Boundary terms in a cluster bound for the spinless model with two repulsions on the chain at n = 1/2

Spinless fermions move on an infinite one-dimensional lattice. The bonds are of two types:
  α: j–(j+1), with t = 1, V = 4
  β (farther pairs): j–(j+2), with t = 0, V = 1
Each site has four bonds.

  H = Σ_bonds [−t T_ij + V q_i q_j],

with T_ij = c†_i c_j + h.c. and q_i = n_i − ½. There are n = 1/2 fermions per site, and e is the ground-state energy per site.

Take 9 consecutive sites, numbered 1 to 9. Which equalities between the means of equivalent operators raise its lower bound on e most, starting from equal weights?

Bounds are rounded outwards (lower ones down, upper ones up). Gaps and percentages come from the printed numbers.

Averaging a ground state over the lattice's symmetries keeps its energy and gives equivalent terms equal means. So if a cluster operator h has the same total coefficient, for each type of term, as one cell of H, then e = ⟨h⟩, which is at least the lowest level λ of h over all sectors of particle number. Particle–hole symmetry makes a chemical potential unnecessary. A cluster's means refer to the lowest state of h, or to a mixture if there are several. The cluster has the bonds α 12 23 34 45 56 67 78 89, β 13 24 35 46 57 68 79. Equal weights give
  h = −0.125(T_12 + T_23 + T_34 + T_45 + T_56 + T_67 + T_78 + T_89) + 0.5(q_1 q_2 + q_2 q_3 + q_3 q_4 + q_4 q_5 + q_5 q_6 + q_6 q_7 + q_7 q_8 + q_8 q_9) + (1/7)(q_1 q_3 + q_2 q_4 + q_3 q_5 + q_4 q_6 + q_5 q_7 + q_6 q_8 + q_7 q_9),
and e ≥ −1.1880. The largest sector has 126 states. Some of the means that should agree are (uncertified)
  T_12 0.850, T_23 0.385, T_34 0.674, T_45 0.539;
  q_1 q_2 −0.219, q_2 q_3 −0.105, q_3 q_4 −0.174, q_4 q_5 −0.141;
  q_1 q_3 0.074, q_2 q_4 0.048, q_3 q_5 0.071, q_4 q_6 0.050.

Upper bounds come from trial states. Uncorrelated sites, filled at random, have energy 0. A Hartree–Fock state in a doubled cell (densities that differ by up to 0.59 on equivalent sites) gives e ≤ −1.1009. Matrix-product states of bond dimension 16 and 40 give e ≤ −1.1242 and −1.1243. A gap is the distance from a lower bound to −1.1243, relative to the energy 1.1243 gained over the uncorrelated sites.

If operators F and G are equivalent in the lattice, a multiple of F − G may be added to h, and the best one forces ⟨F⟩ = ⟨G⟩. Below, operators are averaged over the permutations generated by (1 9)(2 8)(3 7)(4 6). For the five types of operator whose means disagree most, among simple ones on up to three orbitals, imposing just the most violated relation gives
  T_12 − T_23, with mean 0.465: e ≥ −1.1593;
  q_2 q_3 − q_1 q_2, with mean 0.114: e ≥ −1.1577;
  T_25 − T_14, with mean 0.110: e ≥ −1.1851;
  q_4 T_13 − q_5 T_24, with mean 0.046: e ≥ −1.1840;
  q_3 T_24 − q_4 T_35, with mean 0.034: e ≥ −1.1851.
Each step below makes such trials and keeps the best, reoptimizing all coefficients.
step | F | G | ⟨F⟩, ⟨G⟩ before | both after | lower bound | its rise as a share of the starting gap
1 | q_2 q_3 | q_1 q_2 | −0.105, −0.219 | −0.166 | −1.1577 | 48%
2 | T_12 | T_34 | 0.638, 0.543 | 0.592 | −1.1523 | 8.5%
3 | q_3 q_6 | q_1 q_4 | −0.041, −0.087 | −0.059 | −1.1474 | 7.7%
4 | q_4 T_15 | q_3 T_26 | 0.060, 0.034 | 0.042 | −1.1457 | 2.7%
5 | q_3 T_57 | q_1 T_35 | −0.024, −0.043 | −0.033 | −1.1446 | 1.7%
6 | T_16 | T_27 | 0.148, 0.117 | 0.127 | −1.1444 | 0.3%
7 | q_5 T_17 | q_4 T_28 | 0.022, 0.014 | 0.018 | −1.1441 | 0.5%
8 | q_4 T_68 | q_5 T_13 | −0.032, −0.037 | −0.033 | −1.1439 | 0.3%
9 | q_1 q_3 | q_4 q_6 | 0.073, 0.067 | 0.070 | −1.1438 | 0.2%

Steps 3, 4, 5, 6, 7 and 8 bring in operators that h did not contain. Rounded to three decimals, the final certificate adds to h
  0.431(q_2 q_3 − q_1 q_2) + 0.114(T_12 − T_34) + 0.173(q_3 q_6 − q_1 q_4) + 0.108(q_4 T_15 − q_3 T_26) + 0.059(q_3 T_57 − q_1 T_35) + 0.022(T_16 − T_27) + 0.095(q_5 T_17 − q_4 T_28) + 0.077(q_4 T_68 − q_5 T_13) + 0.036(q_1 q_3 − q_4 q_6).
With 0, 1, 2, … fermions the lowest levels are about 1.25, 0.28, −0.63, −1.07, −1.144, −1.144, −1.07, −0.63, 0.28, 1.25. The proved minimum gives e ≥ −1.1438.

Optimizing the weights of H's terms imposes 9 relations and gives −1.1434. Whole families add to that:
family | more relations | lower bound | share of that gap closed
+ q_k T_ij | 36 | −1.1433 | 0.5%
+ q_i q_j | 6 | −1.1433 | 0.5%
+ the families on up to two orbitals together | 9 | −1.1433 | 0.5%
+ the families on up to three orbitals together | 45 | −1.1433 | 0.5%
The single families' largest mismatches at the optimized weights are q_1 T_35 −0.034 against q_5 T_13 −0.035; q_2 q_8 0.052 against q_1 q_7 0.051.
The family T_ij, with three relations, gains next to nothing alone and has no row. The last row took 0.3 s from a warm start, and the nine chosen relations reach 99% of its gain over their starting point.

The gap 0.0190 of the best bound splits among the terms of H by the difference of their uncertified means:
term | coefficient per site | mean in the bound | in the best trial state | part of the gap
T_ij on α bonds | −1 | 0.58861 | 0.57417 | 0.01444
q_i q_j on α bonds | 4 | −0.15622 | −0.15478 | 0.00576
q_i q_j on β bonds | 1 | 0.07025 | 0.06888 | −0.00137
These approximate parts add up to 0.01883.

Result: −1.1433 ≤ e ≤ −1.1243, a gap of 1.7%. The lower bound comes from adding the family q_k T_ij, by a separate certificate that is not shown. The best mean-field energy found, −1.1009, is too high by 0.0234 to 0.0424.